An off-centre donor in a parabolic wire

The confinement has ω_x = 0.1 and ω_y = 0.1. In effective atomic units and without spin, H = ½p² + 0.005(x − 3)² + 0.005y² − 1/r. Enclose E, the second level with even parity under y → −y and even parity under z → −z, in the 3D continuum.

Bounds, including intermediate ones, are rounded outwards (lower ones down, upper ones up). Gaps and percentages come from the printed numbers.

Expanded, H = H₀ − 1/r with H₀ = ½p² + 0.005ρ² − 0.03x + 0.045, where ρ² = x² + y². Its normal modes have Ω = 0.1 along x; Ω = 0.1 along y, and motion along z is free. So its spectrum in the sector starts at E₀ = 0.1.

Dropping the harmonic terms leaves the Coulomb level n = 2, so E ≥ −1/8. Giving 0.445p² to the attraction puts its level n = 2 at −0.125/0.89. Then H₀ − 0.445p² starts at 0.1·√0.11 ≥ 0.0331. Together, E ≥ −0.1074.

To prove E ≥ ε, show that H − ε has at most one negative eigenvalue. For a share t of the kinetic energy, write H − ε = [t(p² + λ²)/2 − 1/r] + W. The bracket is diagonal in the Sturmians, which are Coulomb functions with the common exponent λ and ⟨1/r⟩ = 1. Its entries are tλn − 1, with n = radial nodes + ℓ + 1, so only the first few are negative. If W ≥ 0, then W ≥ WP(PWP)⁻¹PW for any projector P (Aronszajn), and with P on a few Sturmians that leaves a finite matrix.

Now P takes all Sturmians with n ≤ N. The upper bound is Rayleigh–Ritz's in the same shells, with its own λ, and both are checked in interval arithmetic.
N | functions | λ | t | lower | upper | gap/binding | seconds, given λ
2 | 3 | 0.65 | 0.652 | −0.0791 | −0.055 | 0.14 | 0.02
3 | 7 | 0.8 | 0.464 | −0.0757 | −0.0670 | 0.050 | 0.02
5 | 22 | 0.8 | 0.458 | −0.07319 | −0.07247 | 0.0042 | 0.03
7 | 50 | 0.8 | 0.457 | −0.072879 | −0.072812 | 3.9e-4 | 0.04
10 | 125 | 1 | 0.31 | −0.0728404 | −0.07283827 | 1.2e-5 | 0.07
14 | 308 | 1 | 0.31 | −0.072839054 | −0.072839032 | 1.3e-7 | 0.3
The binding energy obeys 0.172839032 ≤ E₀ − E ≤ 0.172839054, and relative gaps use its lower end. The earlier lower bounds fall short of the best upper one by 30% (free atom) and 20% (shared kinetic energy).

Keeping only the lowest angular momenta, at N = 10 and the same λ, with t searched afresh:
max ℓ | its weight in ψ at N = 14 (uncertified) | lower | upper
0 | 0.4146 | −0.168 | 0.014
1 | 0.5296 | −0.095 | −0.061
2 | 0.0441 | −0.0750 | −0.0702
3 | 0.0101 | −0.07331 | −0.07233
4 | 0.0012 | −0.07295 | −0.07269

The best Ritz function's moments (uncertified) are ⟨1/r⟩ ≈ 0.303, ⟨x²⟩ ≈ 12.5, ⟨y²⟩ ≈ 3.92, ⟨z²⟩ ≈ 8.40 and ⟨x⟩ ≈ 2.90.

Other levels, bounded the same way:
sector | level | lower | upper | level − E ≥ | ≤
even in y, odd in z | 1 | −0.05945 | −0.05944 | 0.01338 | 0.01340
odd in y, even in z | 1 | −0.02145 | −0.02142 | 0.05138 | 0.05142
odd in y, odd in z | 1 | 0.08234 | 0.08235 | 0.15517 | 0.15519
even in y, even in z | 1 | −0.44712 | −0.44709 | −0.37429 | −0.37425

Varying a factor on the confining frequencies:
factor | E₀ | binding at least | at most
0.3 | 0.03 | 0.14815 | 0.14816
0.7 | 0.07 | 0.16529 | 0.16532
1 | 0.1 | 0.17283 | 0.17284
1.4 | 0.14 | 0.17848 | 0.17849